The ³G terms of f¹⁰ with a reversed quadrupole force: a test of Hund's first rule by pair counting

Ten electrons occupy the 14 states of one l = 3 shell, without spin–orbit coupling. They interact with the Slater–Condon parameters F₂ = −10, F₄ = 9 and F₆ = 1 (F₂ = F²/225, F₄ = F⁴/1089, F₆ = F⁶/7361.64, and F⁰ is dropped). Bound E, the lowest of the three ³G terms, and compare it with the term that Hund's rules pick.

Bounds are rounded outwards (lower ones down, upper ones up). Gaps and percentages come from the printed numbers.

H = Σ V_λ n_λ, where n_λ counts the pairs of orbital angular momentum λ, and the V_λ for λ = 0, 1, … are
¹S: 60 F₂ + 198 F₄ + 1716 F₆ = 2898
³P: 45 F₂ + 33 F₄ − 1287 F₆ = −1440
¹D: 19 F₂ − 99 F₄ + 715 F₆ = −366
³F: −10 F₂ − 33 F₄ − 286 F₆ = −483
¹G: −30 F₂ + 97 F₄ + 78 F₆ = 1251
³H: −25 F₂ − 51 F₄ − 13 F₆ = −222
¹I: 25 F₂ + 9 F₄ + F₆ = −168
Hund's term ⁵I occurs once and contains the determinant with m = 3, …, −3 up and m = 3, 2, 1 down. That has n₀ = 3/7, n₁ = 30/7, n₂ = 15/7, n₃ = 32/3, n₄ = 27/7, n₅ = 379/21 and n₆ = 39/7, so E(⁵I) = −10983.

Minimizing ⟨H⟩ over mean n_λ ≥ 0, under conditions that every state obeys, bounds E from below. Of the 45 pairs, spin 1 makes Y = n₁ + n₃ + n₅ = S(S + 1)/2 + 3·10·8/8 = 31 triplets. L = 4 fixes X = 2 n₁ + 6 n₂ + 12 n₃ + 20 n₄ + 30 n₅ + 42 n₆ at 20 + 10·8·12 = 980. So E ≥ −32637, at n₁ = 269/14, n₅ = 165/14 and n₆ = 14. The squares of the charge and spin multipoles of rank k ≤ 6 can't be negative: G_k = 10 + 2 Σ R_k n_λ ≥ 0 and G′_k = 30 + 2 (Σ_(λ odd) − 3 Σ_(λ even)) R_k n_λ ≥ 0, with the 6j symbol R_k = 7(−1)^λ{3 3 λ; 3 3 k}. The four holes form pairs too. In a channel of w = 2λ + 1 (singlet) or 3(2λ + 1) (triplet) states, reordering the operators counts h_λ = n_λ + w(1 − 2·10/14) ≥ 0 of them, so n₀ ≥ 3/7, n₁ ≥ 27/7, n₂ ≥ 15/7, n₃ ≥ 9, n₄ ≥ 27/7, n₅ ≥ 99/7 and n₆ ≥ 39/7. With v particles unpaired (the seniority), the quasi-spin Casimir gives n₀ = (10 − v)(6 − v)/28. Only v = 4 occurs here, so n₀ = 3/7.

Each step imposes the violated condition that raises the bound most. Only the closest runners-up are named, and bounds come from the unrounded minima.
1. G₆ = 10 + (1716 n₀ − 1287 n₁ + 715 n₂ − 286 n₃ + 78 n₄ − 13 n₅ + n₆)/858 is −19.0 there. Imposing G₆ ≥ 0 gives E ≥ −23164, at n₁ ≈ 10.31, n₂ ≈ 6.93, n₅ ≈ 20.69 and n₆ ≈ 7.07. In its place, n₄ ≥ 27/7 would give −23473, G′₁ (which was −62) would give −25531 and n₃ ≥ 9 would give −27939.
2. Imposing n₄ ≥ 27/7 gives E ≥ −16418, at n₁ ≈ 9.55, n₂ ≈ 5.16, n₄ = 27/7, n₅ ≈ 21.45 and n₆ ≈ 4.99. In its place, G₄ (which was −3.5) would give −20725, n₃ ≥ 9 would give −21324 and G₃ (which was −16) would give −21494.
3. Imposing n₃ ≥ 9 gives E ≥ −14578, at n₁ ≈ 6.45, n₂ ≈ 3.07, n₃ = 9, n₄ = 27/7, n₅ ≈ 15.55 and n₆ ≈ 7.07. In its place, G₃ (which was −16) would give −14748.
4. Imposing n₀ ≥ 3/7 gives E ≥ −13385, at n₀ = 3/7, n₁ ≈ 6.66, n₂ ≈ 2.41, n₃ = 9, n₄ = 27/7, n₅ ≈ 15.34 and n₆ ≈ 7.31.
Now all 19 hold. The linear program's multipliers give a certificate, in which no term after the first is negative in this sector. Using Σ n_λ = 45,
H = −655827/49 + (24453/49) G₆ + 1749 h₄ + (1431/7) h₃ + 2784 h₀ + (1110/7) (Y − 31) + (477/28) (X − 980) ≥ −655827/49.

The best ³G vector in 15 determinants, with n_λ ≈ 0.43, 5.14, 2.79, 10.15, 4.23, 15.72, 6.55, gives E ≤ −11379. Its excess of 2006 over −13385 comes from the certificate's terms (multiplier times value in the unrounded state), led by (24453/49)·2.25 for G₆ (56%), 1749·0.369 for h₄ (32%) and (1431/7)·1.15 for h₃ (12%). The linear program (3 ms) leaves a gap of 507% of 396, that vector's distance to ⁵I. For O cubic in the fermion operators, O†O + OO† ≥ 0 has no three-body part. These T1 and T2 conditions (80 ms) raise the bound to −12784 (gap 355%).
So −1801 ≤ E − E(⁵I) ≤ −396, with the lower bound from the run with T1 and T2, whose own certificate isn't printed. The trial state proves that ⁵I isn't the ground term.

Lower and upper bounds on the lowest term of each of these types, measured from ⁵I:
term | how many | linear program | + T1, T2 | at most
³P | 3 | −2708 | −2239 | −1275
³D | 2 | −2640 | −2166 | −1147
³F | 4 | −2538 | −2025 | −255
³G | 3 | −2402 | −1801 | −396
³H | 4 | −2157 | −1510 | −769
³I | 2 | −1749 | −1152 | −338
³K | 2 | −1197 | −727 | 168
³L | 1 | −501 | −178 | 1729
³M | 1 | 282 | 812 | 1279